Three strictly correlated electrons in a dot of 15 squares

In the continuous plane, the density ρ is constant on unit squares, listed with their lowest corners: A (2,0) 0.1, B (3,0) 0.1, C (0,1) 0.3, D (1,1) 0.3, E (2,1) 0.3, F (3,1) 0.3, G (0,2) 0.1, H (1,2) 0.2, J (2,2) 0.2, K (3,2) 0.2, L (0,3) 0.1, M (1,3) 0.1, P (2,3) 0.1, Q (0,4) 0.3, R (2,4) 0.3. Pairs at distance d repel with w = 1/√(d² + 1). V is the least mean repulsion of any plan, a joint distribution of the 3 positions with density ρ.

Bounds on V are rounded outwards (lower ones down, upper ones up), and the constant κ is rounded up. Gaps come from the printed numbers.

With ∫rρ = (5.9, 7.4) and ∫r²ρ = 38.60, the mean d² of a pair is at most (38.60 − 89.57/3) ≈ 8.74, which would need a fixed centre of mass. As w is falling and convex in d², V ≥ 0.961.

A plan on cell centres becomes a continuous one, with the same distances, when all particles slide together across their cells. This one gives V ≤ 1.089:
probability | cells | d² | repulsion, rounded
0.1 | AJL | 4, 13, 5 | 0.44721 + 0.26726 + 0.40825 = 1.12272
0.1 | BGJ | 13, 5, 4 | 0.26726 + 0.40825 + 0.44721 = 1.12272
0.1 | CEP | 4, 8, 4 | 0.44721 + 0.33333 + 0.44721 = 1.22775
0.2 | CER | 4, 13, 9 | 0.44721 + 0.26726 + 0.31623 = 1.03070
0.1 | DFM | 4, 4, 8 | 0.44721 + 0.44721 + 0.33333 = 1.22775
0.2 | DKQ | 5, 10, 13 | 0.40825 + 0.30151 + 0.26726 = 0.97702
0.1 | FHQ | 5, 18, 5 | 0.40825 + 0.22942 + 0.40825 = 1.04592
0.1 | FHR | 5, 10, 5 | 0.40825 + 0.30151 + 0.40825 = 1.11801

For a lower bound, take any plan and round each coordinate up or down at random, independently and without bias, to a mesh of spacing h. That adds a variance of h²/6 on average, so if w″ ≤ κ the repulsion rises by at most κh²/6 for each pair and axis, or κh² in all. Here w″ peaks at d² = 1.5, and κ = 0.203 suffices. Whatever the plan, each cell's weight goes equally to its corners, giving node occupations m. So for any potential u on the nodes, the rounded plan costs at least the mesh bound, Σmu + min(repulsion − Σu), minimized over all their configurations. For h = 1, with an optimal u rounded:
y = 0, x = 2, 3, 4: m = 0.025, 0.05, 0.025; u = 0.118, 0.094, 0
y = 1, x = 0, 1, 2, 3, 4: m = 0.075, 0.15, 0.175, 0.2, 0.1; u = 0.108, 0.249, 0.31, 0.249, 0.108
y = 2, x = 0, 1, 2, 3, 4: m = 0.1, 0.225, 0.25, 0.25, 0.125; u = 0.18, 0.362, 0.49, 0.361, 0.18
y = 3, x = 0, 1, 2, 3, 4: m = 0.05, 0.125, 0.15, 0.125, 0.05; u = 0.169, 0.353, 0.449, 0.339, 0.155
y = 4, x = 0, 1, 2, 3: m = 0.1, 0.125, 0.125, 0.1; u = 0.088, 0.207, 0.267, 0.207
y = 5, x = 0, 1, 2, 3: m = 0.075, 0.075, 0.075, 0.075; u = 0, 0.067, 0.087, 0.067
Rounded down, Σmu is 0.7780 and the minimum is 0.2396, with particles at (3, 1), (2, 3) and (0, 5).

Finer meshes, with upper bounds from sliding plans across cells of side h (the best of which stands for V in gap/V), give
h | nodes | mesh bound | κh², rounded up | V ≥ | V ≤ | gap/V | time
1 | 26 | 1.017 | 0.203 | 0.814 | 1.089 | 26% | 0.03 s
1/2 | 81 | 1.039 | 0.051 | 0.988 | 1.059 | 6.8% | 0.1 s
1/3 | 166 | 1.044 | 0.023 | 1.021 | 1.053 | 3.0% | 0.4 s
1/4 | 281 | 1.0462 | 0.0127 | 1.0335 | 1.0508 | 1.6% | 2 s

Averages over the finest plan (uncertified):
one electron in | the others' centre | nearest neighbour
A, around (2.5, 0.5) | (1.8, 3.2) | 2.3
B, around (3.5, 0.5) | (1.4, 2.9) | 2.4
C, around (0.5, 1.5) | (2.6, 2.7) | 2.3
D, around (1.5, 1.5) | (2.1, 3.2) | 2.1
E, around (2.5, 1.5) | (1.7, 3.0) | 2.2
F, around (3.5, 1.5) | (1.4, 2.8) | 2.3
G, around (0.5, 2.5) | (2.7, 2.2) | 2.2
H, around (1.5, 2.5) | (2.4, 2.5) | 2.2
J, around (2.5, 2.5) | (1.4, 2.3) | 2.1
K, around (3.5, 2.5) | (1.2, 2.6) | 2.1
L, around (0.5, 3.5) | (2.8, 1.9) | 2.5
M, around (1.5, 3.5) | (2.4, 1.5) | 2.3
P, around (2.5, 3.5) | (1.6, 1.6) | 2.3
Q, around (0.5, 4.5) | (2.5, 1.8) | 2.9
R, around (2.5, 4.5) | (1.8, 1.7) | 2.7